An off-centre donor in a parabolic dot and a magnetic field

The confinement has ω_x = 1, ω_y = 1 and ω_z = 2, and B = 1 lies along z. In effective atomic units and without spin, H = ½(p + A)² + ½(x − 2)² + ½y² + 2z² − 1/r, with A = (−½y, ½x, 0). Enclose E, the lowest level with even parity under z → −z, in the 3D continuum.

Bounds, including intermediate ones, are rounded outwards (lower ones down, upper ones up). Gaps and percentages come from the printed numbers.

Expanded, H = H₀ − 1/r with H₀ = ½p² + 0.625ρ² + 2z² − 2x + ½L_z + 2, where ρ² = x² + y². Its normal modes have Ω⁴ − 3Ω² + 1 = 0, or Ω = 0.6180 and 1.618; Ω = 2 along z. So its spectrum in the sector starts at E₀ ≈ 2.118.

By the diamagnetic inequality, 0.275(p + A)² − 1/r ≥ −0.5/0.55. The rest of H is at least 1.3783, so E ≥ 0.4692. Giving 0.195p² to the attraction puts its level n = 1 at −0.5/0.39. Then H₀ − 0.195p² has Ω⁴ − 2.025Ω² + 0.262656 = 0, or Ω = 0.37321 and 1.3732; Ω = 1.5620 along z; and a classical minimum of −78/205, so it's at least 1.2737. Together, E ≥ −0.0084. From above, the trial function e^(−λr) with nℓ, m = 1s, 0 has ⟨H⟩ = 0.5λ² − λ + 2 + 3.25/λ², and λ = 1.9 gives E ≤ 2.8053.

To prove E ≥ ε, show that H − ε has no negative eigenvalue. For a share t of the kinetic energy, write H − ε = [t(p² + λ²)/2 − 1/r] + W. The bracket is diagonal in the Sturmians, which are Coulomb functions with the common exponent λ and ⟨1/r⟩ = 1. Its entries are tλn − 1, with n = radial nodes + ℓ + 1, so only the first few are negative. If W ≥ 0, then W ≥ WP(PWP)⁻¹PW for any projector P (Aronszajn), and with P on a few Sturmians that leaves a finite matrix. For one function φ, with w = ⟨s, Wφ⟩ on each Sturmian s, the determinant changes sign, so that one negative eigenvalue is lifted, if ⟨φ, Wφ⟩ + Σw²/(tλn − 1) < 0. Sturmians left out of a table have w = 0.

Take t = 0.23, λ = 2.5 and ε = 0.97. Then H₀ − 0.115p² has Ω⁴ − 2.425Ω² + 0.5077 = 0, or Ω = 0.4811 and 1.481; Ω = 1.755 along z; and a classical minimum of −46/285, so it's at least 1.6971. That is at least ε + tλ²/2 = 1.68875, so W ≥ 0. For the single Sturmian φ with nℓ, m = 1s, 0, which L_z annihilates,
  Wφ = [1.925/r − 2.095 + 0.625ρ² + 2z² − 2x]φ.
The table has each operator's element between s and φ at λ = 1. By scaling, w is their sum with the weights −2.095/2.5 = −0.838, 0.625/2.5³ = 0.04, 2/2.5³ = 0.128 and −2/2.5² = −0.32, plus 1.925 for s = φ.
s (nℓ, m) | overlap | ρ² | z² | x | w | tλn − 1 | w²/(tλn − 1)
1s, 0 | 1 | 2 | 1 | 0 | 1.295 | −0.425 | −3.946
2s, 0 | −√2/2 | −3√2 | −3√2/2 | 0 | 0.1513 | 0.15 | 0.1526
2p, 1 | 0 | 0 | 0 | −1 | 0.3200 | 0.15 | 0.6827
2p, −1 | 0 | 0 | 0 | 1 | −0.3200 | 0.15 | 0.6827
3s, 0 | 0 | 2√3 | √3 | 0 | 0.3603 | 0.725 | 0.1791
3p, 1 | 0 | 0 | 0 | 1/2 | −0.1600 | 0.725 | 0.03531
3p, −1 | 0 | 0 | 0 | −1/2 | 0.1600 | 0.725 | 0.03531
3d, 0 | 0 | −√6 | √6 | 0 | 0.2156 | 0.725 | 0.06411
4s, 0 | 0 | −1 | −1/2 | 0 | −0.1040 | 1.3 | 0.0083
4d, 0 | 0 | 1 | −1 | 0 | −0.08800 | 1.3 | 0.0060
The last column and ⟨φ, Wφ⟩ = 1.295 add up to −0.80 < 0. That lifts the bracket's only negative entry, so E ≥ 0.97.

Now P takes all Sturmians with n ≤ N. The upper bound is Rayleigh–Ritz's in the same shells, with its own λ, and both are checked in interval arithmetic.
N | functions | λ | t | lower | upper | gap/binding | seconds, given λ
1 | 1 | 2.5 | 0.23 | 0.97 | 2.9 | 3.3 | 0.03
2 | 4 | 2.9 | 0.15 | 1.22 | 2.26 | 1.8 | 0.03
3 | 10 | 2.9 | 0.124 | 1.37 | 1.95 | 1.0 | 0.05
5 | 35 | 2.9 | 0.107 | 1.483 | 1.67 | 0.32 | 0.07
7 | 84 | 4 | 0.062 | 1.521 | 1.569 | 0.082 | 0.1
10 | 220 | 4 | 0.0606 | 1.5344 | 1.5386 | 0.0072 | 0.8
14 | 560 | 5 | 0.04129 | 1.535935 | 1.536003 | 1.2e-4 | 8
With E₀ ≈ 2.11803399, the binding energy obeys 0.582030 ≤ E₀ − E ≤ 0.582099, and relative gaps use its lower end. The earlier lower bounds fall short of the best upper one by 183% (diamagnetic inequality), 265% (shared kinetic energy) and 97.2% (one-function projection). For a host like GaN (mass 0.22, permittivity 9.5) the energy unit is 66.3 meV, so this level lies about 38.6 meV below E₀ at 126 T.

Keeping only the lowest angular momenta, at N = 10 and the same λ, with t searched afresh:
max ℓ | its weight in ψ at N = 14 (uncertified) | lower | upper
0 | 0.2381 | 0.85 | 2.7
1 | 0.2938 | 1.24 | 2.16
2 | 0.2244 | 1.40 | 1.89
3 | 0.1336 | 1.473 | 1.73
4 | 0.0660 | 1.506 | 1.636

The best Ritz function's moments (uncertified), with the first trial's in brackets, are ⟨1/r⟩ ≈ 0.710 (1.90), ⟨x²⟩ ≈ 3.01 (0.277), ⟨y²⟩ ≈ 0.391 (0.277), ⟨z²⟩ ≈ 0.239 (0.277), ⟨x⟩ ≈ 1.56 (0) and ⟨L_z⟩ ≈ −1.24 (0).

Other levels, bounded the same way:
sector | level | lower | upper | level − E ≥ | ≤
odd in z | 1 | 3.6162 | 3.6186 | 2.0801 | 2.0827

Varying the offset, which leaves E₀ the same:
offset | binding at least | at most
0.2 | 1.48982 | 1.48990
1.2 | 1.06939 | 1.06940
2 | 0.58203 | 0.58210
2.6 | 0.399 | 0.411